10 repelling beads joined by 12 springs into two beads bridged by strands of 1, 3, 3 and 5 springs

Classical beads a to j move in three dimensions. Each of the springs ab, ad, bc, bf, bj, cd, ce, cg, ef, gh, hi, ij has the energy r²/2, and each of the 45 pairs of beads adds 1/r³, r being their distance. Springs can cross. Enclose the lowest energy E₀.

Bounds are rounded outwards (lower ones down, upper ones up), the best c down, and energies in other dimensions up. Gaps come from the printed bounds.

For any w > 0, 1/r³ ≥ m(w) − wr²/2 with m = (5/2)(w/3)^(3/5), and equality at w = 3/r⁵. Giving each pair a weight w leaves Σ m(w) plus a quadratic form in the positions, with the matrix Ω = L − L(w), where L is the springs' graph Laplacian and L(w) that of the weights. So Ω ⪰ 0 proves E₀ ≥ Σ m(w).

Equal weights. The degrees are 2, 4, 4, 2, 2, 2, 2, 2, 2, 2, and det(λ − L) = λ(λ − 1)(λ − 3)(λ³ − 7λ² + 13λ − 5)(λ⁴ − 13λ³ + 57λ² − 99λ + 56). Its lowest nonzero root, 0.5188, must cover the eigenvalue 10w of L(w), so w = 0.05188 and E₀ ≥ 9.86.

Paths. There are 12, 16, 13, 4 pairs at graph distances D = 1, 2, 3, 4. Try w = c/D⁵. By Cauchy–Schwarz a pair's r² is at most D times the sum of r² along a shortest path, so it loads each spring there by c/D⁴, shared equally among such paths. The loads, divided by c, are
bj cg: 1 + 4/16 + (11/2)/81 + 2/256 = 1.3257
bc: 1 + 4/16 + (25/6)/81 + (4/3)/256 = 1.3066
ab bf cd ce: 1 + 3/16 + 3/81 + 1/256 = 1.2284
gh ij: 1 + 2/16 + (7/2)/81 + 2/256 = 1.176
hi: 1 + 2/16 + (3/2)/81 + (4/3)/256 = 1.1487
ad ef: 1 + 1/16 + (5/3)/81 + (2/3)/256 = 1.0857
Loads up to 1 keep Ω ⪰ 0, so c ≈ 0.7543. The unrounded c gives m ≈ 1.0919, 0.1365, 0.0404, 0.0171 and E₀ ≥ 15.88. Testing Ω directly allows c = 0.8371, for 16.90.

Free weights. E is convex in the Gram matrix of the beads, so its minimum in 9 dimensions is easy to find, and its unrounded distances give the best w, here rounded down.
pairs | D | r | w | m
ab bf cd ce | 1 | 1.349 | 0.672 | 1.0188
ad ef | 1 | 1.292 | 0.833 | 1.1589
bc | 1 | 1.400 | 0.558 | 0.9113
bj cg | 1 | 1.373 | 0.615 | 0.9660
gh ij | 1 | 1.314 | 0.765 | 1.1012
hi | 1 | 1.308 | 0.784 | 1.1175
ac bd be cf | 2 | 1.905 | 0.119 | 0.3606
af de | 2 | 2.298 | 0.0467 | 0.2057
aj dg eg fj | 2 | 2.351 | 0.0418 | 0.1925
bg cj | 2 | 2.330 | 0.0436 | 0.1974
bi ch | 2 | 2.413 | 0.0366 | 0.1777
gi hj | 2 | 2.245 | 0.0526 | 0.2209
ae df | 3 | 2.637 | 0.0235 | 0.1362
ag dj ej fg | 3 | 2.966 | 0.013 | 0.0955
ai dh eh fi | 3 | 3.322 | 0.00741 | 0.0682
bh ci | 3 | 2.767 | 0.0185 | 0.1180
gj | 3 | 2.533 | 0.0287 | 0.1536
ah di ei fh | 4 | 3.567 | 0.00519 | 0.0551
Ω has the diagonal 0.238, 1.146, 1.146, 0.238, 0.238, 0.238, 0.386, 0.318, 0.318, 0.386, and exact elimination finds only the positive pivots 0.238, 0.695, 0.975, 0.02, 0.122, 0.004, 0.07, 0.008, 0.004. So E₀ ≥ 17.909. Weights of 14 digits (<0.01 s) give 17.921840, and with the best of 150 descents in 3D,
17.921840 ≤ E₀ ≤ 17.921841.

Relative to the upper bound, the gap is 45% with equal weights, 11% with paths, 5.7% with the best c and under 0.0001% with free weights. The relaxed optimum spans 3 dimensions (numerically), with Σx² = 14.7, 6.71, 5.28 along its principal axes. The best energies found in 1D (36.8101) and in 2D (19.6376) obey the same bound.